Is there a gap in a qutrit chain with the moves 12 ↔ 21 and 20 ↔ 22?

Each site of an infinite chain has the states |0⟩, |1⟩, |2⟩, and H = Σhᵢ, where hᵢ acts on 2 consecutive sites as 3P₁ + 3P₂ + P₃, with orthogonal projectors on
P₁: 2|12⟩ − |21⟩
P₂: 2|20⟩ + |22⟩
P₃: |10⟩
Bound Δ, the infimum of the positive spectrum over all finite defects and domain walls between zero-energy states.

All bounds are rounded outwards (lower ones down, upper ones up). The percentage width comes from the printed bounds.

The moves conserve the count N(1). Up to period 3, the repeating patterns on which no term acts are 0 and 1.

Upper bounds. H maps a finite defect in such patterns only to other shapes and positions of it, and any positive level among these is at least Δ (z is the Bloch phase per step, tried at ±1). A search of hundreds of defects for low levels gave these examples:
- …111 000… cannot move. On it H = 1.
- …111 2 111… only hops, in steps of 1. On it 5H = 15 − 6z − 6z⁻¹. At z = 1 this is 3/5.
- …000 20 111… reaches more than 1000 shapes. Keeping 3, 10, 40, 200, 1000 of them, always adding the narrowest neighbour (widths up to 3, 4, 7, 15, 33), and minimizing ⟨H²⟩/⟨H⟩, which ignores zero modes, gives Δ ≤ 1.44, 0.873, 0.0597, 0.00841, 0.00841.

On 3 sites, h₁+h₂ splits the strings on which it acts into connected classes:
010 (and 4 more with this spectrum): 1
012 021 (and 1 more with this spectrum): [[12,−6], [−6,3]]/5, eigenvalues 0, 3
112 121 211: [[12,−6,0], [−6,15,−6], [0,−6,3]]/5, eigenvalues 0, 9/5, 21/5
120 122 201 210 212 221: [[24,6,0,−6,0,0], [6,15,0,0,−6,0], [0,0,12,0,0,6], [−6,0,0,8,0,0], [0,−6,0,0,15,−6], [0,0,6,0,−6,6]]/5, eigenvalues 0.00831, 1.08, 1.88, 3.01, …
200 202 220 222: [[12,0,6,0], [0,12,0,6], [6,0,15,6], [0,6,6,6]]/5, characteristic polynomial x(x − 3)(5x² − 30x + 36), eigenvalues 0, (15 − 3√5)/5, 3, (15 + 3√5)/5

Lower bounds. Let εₘ be the least nonzero level of m consecutive terms with open ends. Terms more than 1 apart commute, so their products are ≥ 0, and ‖h‖ ≤ 3. Squaring the block and adding its translates, as Knabe did, then gives Δ ≥ (mεₘ − 3)/(m − 1), which no length below makes positive. More flexibly, a semidefinite program makes Σᵢⱼhᵢhⱼ/(m − |i − j|) − γΣhᵢ/m + Y⊗1 − 1⊗Y ≥ 0 on the block, where Y acts on the excited states of m − 1 terms, within each class of strings that they connect. Over all translates Y cancels and only distant products are missing, so H² ≥ γH and Δ ≥ γ.
m | largest matrix | εₘ ≥ | in the class of | unknowns in Y | γ | seconds
2 | 6 | 0.00831 | 120 | 3 | fails (≈ −1.2) | 0.03
3 | 16 | 0.00831 | 0120 | 37 | fails (≈ −0.091) | 0.07
4 | 40 | 0.00831 | 00120 | 300 | fails (≈ −0.0028) | 0.2
5 | 120 | 0.00831 | 000120 | 2348 | 0.00711 | 6
6 | 336 | 0.00831 | 0000120 | – | not run | 0.6

What mattered at m = 5. Each version of that inequality is limited by a worst block state (uncertified), whose products at distance 0, 1, … add up to about the best γ, in units of its energy. With Y = 0 it has ≈0, ≈0, ≈0, 47, 53% of its energy on successive terms, whereas Y forces equal shares.
version | % of its energy in the leading parts of h | products by distance | γ
Y = 0 | P₁: 48, P₂: 39, P₃: 13 | 2.749, −3.406, ≈0, ≈0, ≈0 | none
no products beyond distance 1 | P₁: 54, P₂: 35, P₃: 11 | 2.779, −3.033 | none
full | P₁: 48, P₂: 34, P₃: 18 | 2.6450, −2.7378, 0.0951, 0.0045, 0.0003 | 0.00711

So 0.00711 ≤ Δ ≤ 0.00841, a width of 15% of the upper bound.